A parabolic quantum dot with Rashba coupling in a magnetic field

An electron in the continuum plane has H = ½π² + 2r² + 0.25(σ_xπ_y − σ_yπ_x) + σ_z, with π = p + 1.5(−y, x) for a field B = 3, Pauli matrices σ and ħ = m = e = 1. Enclose E, the second level with J = L_z + σ_z/2 = −5/2.

Bounds, including intermediate ones, are rounded outwards (lower ones down, upper ones up). Relative gaps and percentages come from the printed numbers.

The Fock–Darwin frequencies are Ω = √(4 + 2.25) = 2.5 and Ω ± B/2 = 4 and 1. With n₊ and n₋ circular quanta, L_z = n₊ − n₋ and the energy is 2.5 + 4n₊ + n₋ + σ_z. The coupling raises n₊ while turning ↑ to ↓, with the squared element (0.25·4)²(n₊ + 1)/2.5 = 0.4(n₊ + 1), and raises n₋ while turning ↓ to ↑, with 0.025(n₋ + 1). The sector is a chain with energies aᵢ and bonds bᵢ from i to i + 1:
i | n₊, n₋, spin | aᵢ | bᵢ²
0 | 0, 2, ↓ | 3.5 | 0.075
1 | 0, 3, ↑ | 6.5 | 0.4
2 | 1, 3, ↓ | 8.5 | 0.1
3 | 1, 4, ↑ | 11.5 | 0.8
4 | 2, 4, ↓ | 13.5 | 0.125
5 | 2, 5, ↑ | 16.5 | 1.2
6 | 3, 5, ↓ | 18.5 | 0.15

Cutting the chain gives upper bounds. For lower bounds, Cauchy–Schwarz trades each bond b of the tail for shifts −w and −b²/w of its two sites. If the tail then stays above ε, there are at most as many levels below ε as negative pivots dᵢ = aᵢ − ε − bᵢ²/dᵢ₊₁.

Keep 3 sites, with w alternating between 0.02 and 0.12 from b₂ on. Site 3 becomes 11.5 − 0.12 − 0.1/0.02 ≥ 6.3800, and site 4 becomes 13.5 − 0.02 − 0.8/0.12 ≥ 6.8133. Every two sites these rise by 3.8 and 1.7. At ε = 6.3395:
  d₂ = 2.1605 − 0.02 ≈ 2.1405
  d₁ = 0.1605 − 0.4/2.1405 ≈ −0.026372
  d₀ = −2.8395 + 0.075/0.026372 ≈ 0.0044
With one negative pivot, E ≥ 6.3395. The plain cut at ε = 6.3412 has
  d₂ = 2.1588
  d₁ = 0.1588 − 0.4/2.1588 ≈ −0.026488
  d₀ = −2.8412 + 0.075/0.026488 ≈ −0.0097
With two negative pivots, E ≤ 6.3412.

Keep 5 sites, with w alternating between 0.013 and 0.099 from b₄ on. Site 5 becomes 16.5 − 0.099 − 0.125/0.013 ≥ 6.785615384, and site 6 becomes 18.5 − 0.013 − 1.2/0.099 ≥ 6.365787878. Every two sites these rise by 3.1 and 0.96. At ε = 6.339552575:
  d₄ = 7.160447425 − 0.013 ≈ 7.147447425
  d₃ = 5.160447425 − 0.8/7.147447425 ≈ 5.0485193544
  d₂ = 2.160447425 − 0.1/5.0485193544 ≈ 2.140639637215
  d₁ = 0.160447425 − 0.4/2.140639637215 ≈ −0.026412611153
  d₀ = −2.839552575 + 0.075/0.026412611153 ≈ 0.000000075
With one negative pivot, E ≥ 6.339552575. The plain cut at ε = 6.339552640 has
  d₄ = 7.16044736
  d₃ = 5.16044736 − 0.8/7.160447 ≈ 5.0487225
  d₂ = 2.16044736 − 0.1/5.0487225 ≈ 2.1406403692
  d₁ = 0.16044736 − 0.4/2.1406403692 ≈ −0.02641261226
  d₀ = −2.83955264 + 0.075/0.02641261226 ≈ −0.00000011
With two negative pivots, E ≤ 6.339552640.

In exact arithmetic, with gaps relative to the oscillator energy 2.5:
sites | first w | lower | upper | relative gap | seconds
2 | 0.19 | 6.33 | 6.53 | 0.080 | 0.04
3 | 0.02 | 6.3395 | 6.3412 | 6.8e-4 | 0.04
4 | 0.12 | 6.339550 | 6.339587 | 1.5e-5 | 0.04
5 | 0.013 | 6.339552575 | 6.339552640 | 2.6e-8 | 0.04

The eigenstate's weights on sites 0 to 4 are about 0.0085, 0.9116, 0.0795, 3.1e-4 and 4.9e-6 (uncertified). They give ⟨σ_z⟩ ≈ 0.824. Second-order perturbation theory from site 1 gives 6.5 + 0.075/3 − 0.4/2 ≈ 6.3250, which is below the best lower bound by 0.58% of 2.5.

The lowest level at six values of J:
J | without the coupling | lower | upper
3/2 | 7.5 | 7.15774 | 7.15775
1/2 | 3.5 | 3.31640 | 3.31641
−1/2 | 1.5 | 1.49146 | 1.49147
−3/2 | 2.5 | 2.48297 | 2.48298
−5/2 | 3.5 | 3.47453 | 3.47454
−7/2 | 4.5 | 4.46614 | 4.46615
Of these, J = −1/2 is the lowest. Any other J has n₊ ≥ 2 or n₋ ≥ 4, so its quanta carry at least 4. Completing squares with a share 0.1 of that energy absorbs the coupling, and leaves at least 2.5 + 0.9·4 + min(1 − 0.1/0.1, −1 − 0.025/0.1) ≥ 4.850, so J = −1/2 is the ground state.